Is there a complete gap above band 4 of a tetragonal lattice with space group P4₁2₁2?

An atom in the infinite continuum has H = −∇² + V with

V = 1.5 (sin x cos z + sin x sin z + sin y cos z − sin y sin z) − 1.5 [sin(x + y) cos z − sin(x − y) sin z].

The coordinates are the phases bᵢ·r of the cell's reciprocal basis, so ∇² = ∂x² + ∂y² + 1.5∂z², with energies in units of ħ²b₁²/2m. Reciprocal vectors G = (h, j, l) have integer entries, and |G|² = h² + j² + 1.5l². Bound Δ = min E₅(k) − max E₄(k), over the whole Brillouin zone of the primitive cell.

Bounds are rounded outwards (lower ones down, upper ones up), and squared distances are rounded up. Percentages and bounds on Δ come from the printed numbers, unless marked “before rounding” or “by slope”.

Term by term V ≥ −(1.5×4 + 1.5×2) = −9, and subdividing the cell proves V ≥ v = −3.9. Treated as separate oscillators (uncertified), the wells give Δ ≈ 1.4.

well at (in units of π) | per primitive cell | V | curvatures κ | quanta √(2κ) | lowest level
(2/3, 2/3, 1) | 4 | −3.90 | 0.954, 3.90, 6.19 | 1.38, 2.79, 3.52 | −0.06

Symmetry and time reversal leave 1/16 of the zone, a polyhedron with corners Γ = (0, 0, 0), X = (1/2, 0, 0), Z = (0, 0, 1/2), M = (1/2, 1/2, 0), R = (1/2, 0, 1/2) and A = (1/2, 1/2, 1/2), where |k|² ≤ 7/8. Plane waves up to a cutoff give upper bounds. On the rest H(k) ≥ d(G) = (|G| − |k|max)² − 3.9. If every d exceeds 0.9, subtracting Σ V|G⟩⟨G|V/(d − 0.9) over them (Schur) gives a lower matrix, whose levels below 0.9 are lower bounds at every k. Where a coarse search puts the edges, the two matrices give:

G² up to | waves | least d | E₄ at Γ | E₅ at Γ
4 | 31 | (√5 − 0.935)² − 3.9 ≈ −2.2 | ≤ 0.160, no lower bound | ≤ 0.376, no lower bound
7 | 73 | (√8 − 0.935)² − 3.9 ≈ −0.3 | ≤ −0.112, no lower bound | ≤ 0.185, no lower bound
11.5 | 153 | (√13 − 0.935)² − 3.9 ≈ 3.2 | [−0.179, −0.158] | [0.126, 0.142]
18.5 | 291 | (√19 − 0.935)² − 3.9 ≈ 7.8 | [−0.16346, −0.16300] | [0.13773, 0.13839]
25 | 425 | (√26 − 0.935)² − 3.9 ≈ 13.4 | [−0.163241, −0.163161] | [0.138111, 0.138144]

With 425 waves, the symmetry points and corners show that Δ ≤ 0.139 + 0.164 = 0.303:

k | levels for V = 0 | lower bands, roughly | E₄ | E₅
Γ | 0, 1 (×4) | −1.02, −0.51, −0.51 | [−0.164, −0.163] | [0.138, 0.139]
X | 1/4 (×2), 5/4 (×4) | −0.83, −0.83, −0.35 | [−0.354, −0.353] | [0.393, 0.394]
Z | 3/8 (×2), 11/8 (×8) | −0.84, −0.84, −0.24 | [−0.238, −0.237] | [0.301, 0.302]
M | 1/2 (×4), 2 (×8) | −0.65, −0.65, −0.65 | [−0.653, −0.652] | [0.788, 0.789]
R | 5/8 (×4), 13/8 (×8) | −0.78, −0.78, −0.41 | [−0.413, −0.412] | [0.452, 0.453]
A | 7/8 (×8) | −0.63, −0.63, −0.63 | [−0.628, −0.627] | [0.649, 0.650]

In between, use that H(k) − |k|² is affine in k. Cut the domain into eight cells and freeze the four lowest states of each centre. Their top Ritz value is at least E₄ and convex in k, so the corners prove E₄ ≤ 0.115:

corners (worst 6 cells) | top Ritz value there
Γ, X, R, (1/4, 1/4, 1/4) | 0.115, −0.216, −0.150, −0.235
Γ, X, (1/4, 1/4, 0), (1/4, 1/4, 1/4) | 0.029, −0.208, −0.257, −0.223
Γ, Z, (1/4, 0, 1/4), (1/4, 1/4, 1/4) | 0.010, −0.056, −0.200, −0.198
(1/4, 1/4, 1/4), Z, R, A | −0.248, −0.009, −0.282, −0.445
(1/4, 0, 1/4), Z, R, (1/4, 1/4, 1/4) | −0.206, −0.063, −0.298, −0.215
(1/4, 1/4, 1/4), X, R, A | −0.281, −0.102, −0.251, −0.413

For E₅, cut the domain afresh, and in each cell add to the lower matrix a large multiple of the projector on the centre's four lowest states. That has rank four, so the least eigenvalue μ is still at most E₅. For any point c, μ − |k − c|² is concave in k, so its least value at the corners bounds the whole cell. With rounded entries this gives E₅ ≥ 0.030:

corners (worst 6 cells) | μ there | c | squared distance to c | least difference
Γ, Z, R, (1/4, 1/4, 1/4) | 0.070, 0.233, 0.393, 0.317 | (0.09, 0, 0.14) | 0.038, 0.203, 0.363, 0.107 | 0.030
Γ, X, (1/4, 1/4, 0), (1/4, 1/4, 1/4) | 0.045, 0.322, 0.340, 0.351 | Γ | 0, 0.250, 0.125, 0.219 | 0.045
Γ, X, (1/4, 0, 1/4), (1/4, 1/4, 1/4) | 0.055, 0.354, 0.266, 0.329 | Γ | 0, 0.250, 0.157, 0.219 | 0.055
(1/4, 1/4, 1/4), Z, R, A | 0.347, 0.177, 0.374, 0.510 | (0.08, 0.08, 0.5) | 0.152, 0.013, 0.183, 0.353 | 0.157
(1/4, 1/4, 1/4), X, M, A | 0.345, 0.243, 0.741, 0.495 | (0.5, 0.15, 0.15) | 0.088, 0.057, 0.157, 0.307 | 0.186
(1/4, 1/4, 1/4), X, R, A | 0.348, 0.307, 0.373, 0.490 | (0.5, 0.13, 0.21) | 0.080, 0.084, 0.144, 0.264 | 0.223

Conversely, E₄ ≥ −0.163241 at Γ and E₅ ≤ 0.138144 there too, so Δ ≤ 0.301385. The slack is the distance to that, as a share of its size. Now bisect the worst cell repeatedly, each half keeping its parent's bound if that is better. Here the corner values and distances aren't rounded. For comparison, the last column uses only that √(E + 3.9) has slope at most 1 in k, with at least as many cells.

cells | max E₄ ≤ | min E₅ ≥ | Δ ≥ | slack | time | Δ ≥, by slope
3 + 3 | 0.296 | −0.073 | −0.369 | 222% | 1.6 s | −3.603
8 + 8 | 0.115 | 0.032 | −0.083 | 128% | 5.9 s | −2.540
40 + 40 | −0.137 | 0.136 | 0.273 | 9.4% | 35 s | −1.291
200 + 200 | −0.16290 | 0.13811 | 0.30101 | 0.12% | 160 s | −0.452

So 0.30101 ≤ Δ ≤ 0.301385, and the gap is complete. Before rounding, the cutoff's uncertainty in the two levels behind the upper bound makes up 30% of this interval. Discarding the cells whose bounds rule them out puts the maximum within 0.26 of Γ and the minimum within 0.02 of Γ, up to symmetry. The oscillator estimate is about 4.6 to 4.7 times the gap.

The same proof at other depths gives:

V scaled by | max E₄ | min E₅ | Δ
0.25 | [1.157, 1.158] | [0.935, 0.936] | [−0.223, −0.221]
0.5 | [0.789, 0.792] | [0.753, 0.754] | [−0.039, −0.035]
0.75 | [0.342, 0.348] | [0.479, 0.480] | [0.131, 0.138]
1 | [−0.163241, −0.16290] | [0.13811, 0.138144] | [0.30101, 0.301385]

The gap opens between 0.5 and 0.75 times this depth.